Sums of squares for the J₁–J₂ Heisenberg chain

Each site n ∈ ℤ has a spin ½, with Pauli matrices Xₙ, Yₙ, Zₙ, and

H = Σₙ [XₙXₙ₊₁ + YₙYₙ₊₁ + ZₙZₙ₊₁ + 2 (XₙXₙ₊₂ + YₙYₙ₊₂ + ZₙZₙ₊₂)].

Bound the ground-state energy per site, e, by writing H as a constant plus squares.

Bounds are rounded outwards (lower ones down, upper ones up), but values after ≈ are rounded to the nearest. Gaps come from the printed numbers.

Term by term, e ≥ −9. Anticommuting terms do better: (X₁X₂ + 2Y₁Y₃ + Z₂Z₃)² = 6 and (2X₁X₃ + Y₂Y₃ + 2Z₃Z₅)² = 9, so e ≥ −√6 − 3 ≥ −5.450.

A square A†A has a nonnegative mean, and a Pauli string's lies in [−1, 1]. Write ≃ for equality once summed over translates.
A = 6 + Z₂Z₃ + X₃X₄ + Y₃Y₄ + 4Z₁Z₃ + 3X₃X₅ + 3Y₃Y₅ has A†A = 73 + 8Z₁Z₂ + 12Z₂Z₃ + 12X₃X₄ + 12Y₃Y₄ − 2Z₃Z₄ + 6X₄X₅ + 6Y₄Y₅ + 48Z₁Z₃ + 36X₃X₅ + 36Y₃Y₅ − 18Z₃Z₅ ≃ 73 + 18X₁X₂ + 18Y₁Y₂ + 18Z₁Z₂ + 36X₁X₃ + 36Y₁Y₃ + 30Z₁Z₃.
The summand of H is then ≃ (1/18) A†A − 73/18 + (1/3) Z₁Z₃, so e ≥ −73/18 − 1/3 = −79/18 ≈ −4.3889.

A better choice:
B = 12 + X₂X₃ + 2Z₂Z₃ + X₃X₄ + 2Y₃Y₄ + 3X₁X₃ + 6Z₁Z₃ + 3X₃X₅ + 6Y₃Y₅ has B†B = 244 + 6X₁X₂ + 24Z₁Z₂ + 24X₂X₃ − 4Y₂Y₃ + 48Z₂Z₃ + 24X₃X₄ + 48Y₃Y₄ − 4Z₃Z₄ + 6X₄X₅ + 24Y₄Y₅ + 72X₁X₃ − 36Y₁Y₃ + 144Z₁Z₃ + 2X₂X₄ + 72X₃X₅ + 144Y₃Y₅ − 36Z₃Z₅ + 6X₁X₄ + 6X₂X₅ + 18X₁X₅ ≃ 244 + 60X₁X₂ + 68Y₁Y₂ + 68Z₁Z₂ + 146X₁X₃ + 108Y₁Y₃ + 108Z₁Z₃ + 12X₁X₄ + 18X₁X₅.
C = 10 − X₂X₃ + Y₂Y₃ + Z₂Z₃ + 2X₃X₄ − 2X₁X₃ + 5Y₁Y₃ + 5Z₁Z₃ + 7X₃X₅ has C†C = 210 + 4X₁X₂ + 10Y₁Y₂ + 10Z₁Z₂ − 22X₂X₃ + 22Y₂Y₃ + 22Z₂Z₃ + 40X₃X₄ + 28X₄X₅ − 90X₁X₃ + 120Y₁Y₃ + 120Z₁Z₃ − 4X₂X₄ + 140X₃X₅ − 8X₁X₄ − 14X₂X₅ − 28X₁X₅ ≃ 210 + 50X₁X₂ + 32Y₁Y₂ + 32Z₁Z₂ + 46X₁X₃ + 120Y₁Y₃ + 120Z₁Z₃ − 22X₁X₄ − 28X₁X₅.
The summand of H is then ≃ 0.01179 B†B + 0.00605 C†C − 4.14726 − 0.0099 X₁X₂ + 0.00468 Y₁Y₂ + 0.00468 Z₁Z₂ + 0.00036 X₁X₃ + 0.00068 Y₁Y₃ + 0.00068 Z₁Z₃ − 0.00838 X₁X₄ − 0.04282 X₁X₅, so e ≥ −4.21944, after subtracting the sizes of the leftover strings.

Matrix-product states of bond dimension χ give e ≤ −2.778 (χ = 2), −3.469 (χ = 4), −3.539 (χ = 8), −3.582 (χ = 16) and −3.593 (χ = 32). From its unrounded means, the best has ⟨B†B⟩ = 31.3 and ⟨C†C⟩ = 32.4. With their weights these contribute 0.369 + 0.196 = 0.565 to its excess of about 0.626 over −4.21944, and the leftover strings the rest. The best product state found has −2.062, which puts the correlation energy at about 1.531. Gaps to −3.593 below are fractions of that.

A semidefinite program finds the best squares built from all strings, of limited length, in a window of sites, with leftover terms of H bounded by their size:

most factors | most sites spanned | window | strings | e ≥ | gap | time
1 | 1 | 4 | 13 | −6.188 | 169% | 0.02 s
1 | 1 | 12 | 37 | −6.188 | 169% | 0.02 s
2 | 2 | 4 | 40 | −6.00001 | 157% | 0.02 s
2 | 2 | 10 | 112 | −6.00001 | 157% | 0.06 s
2 | 3 | 6 | 100 | −4.096 | 33% | 0.06 s
3 | 3 | 4 | 112 | −6.00001 | 157% | 0.05 s
3 | 3 | 6 | 208 | −4.069 | 31% | 0.2 s
2 | 3 | 10 | 184 | −3.949 | 23% | 0.2 s
3 | 3 | 8 | 304 | −4.029 | 28% | 1 s
3 | 3 | 12 | 496 | −3.849 | 17% | 6 s
3 | 4 | 6 | 397 | −4.050 | 30% | 0.7 s
4 | 4 | 6 | 640 | −4.050 | 30% | 2 s

So −3.849 ≤ e ≤ −3.593. The lower bound comes from the row (3, 3, 12), by a separate certificate that is not printed. The row (2, 3, 10) falls from −3.949 to −3.964 when the squares may not use Yₙ anywhere, −3.964 without Zₙ, −3.964 without Xₙ, −3.961 without ZₙXₙ₊₂, −3.961 without ZₙYₙ₊₂, −3.961 without XₙYₙ₊₂, −3.961 without YₙXₙ₊₂ and −3.961 without YₙZₙ₊₂. Other strings, which it uses no more than these, were not tested.

uncertified mean | best row's optimum | trial state
XₙXₙ₊₁ | −0.063 | −0.044
YₙYₙ₊₁ | −0.063 | −0.044
ZₙZₙ₊₁ | −0.063 | −0.044
XₙXₙ₊₂ | −0.610 | −0.577
YₙYₙ₊₂ | −0.610 | −0.577
ZₙZₙ₊₂ | −0.610 | −0.577
XₙXₙ₊₃ | 0.121 | 0.055
XₙXₙ₊₄ | 0.254 | 0.229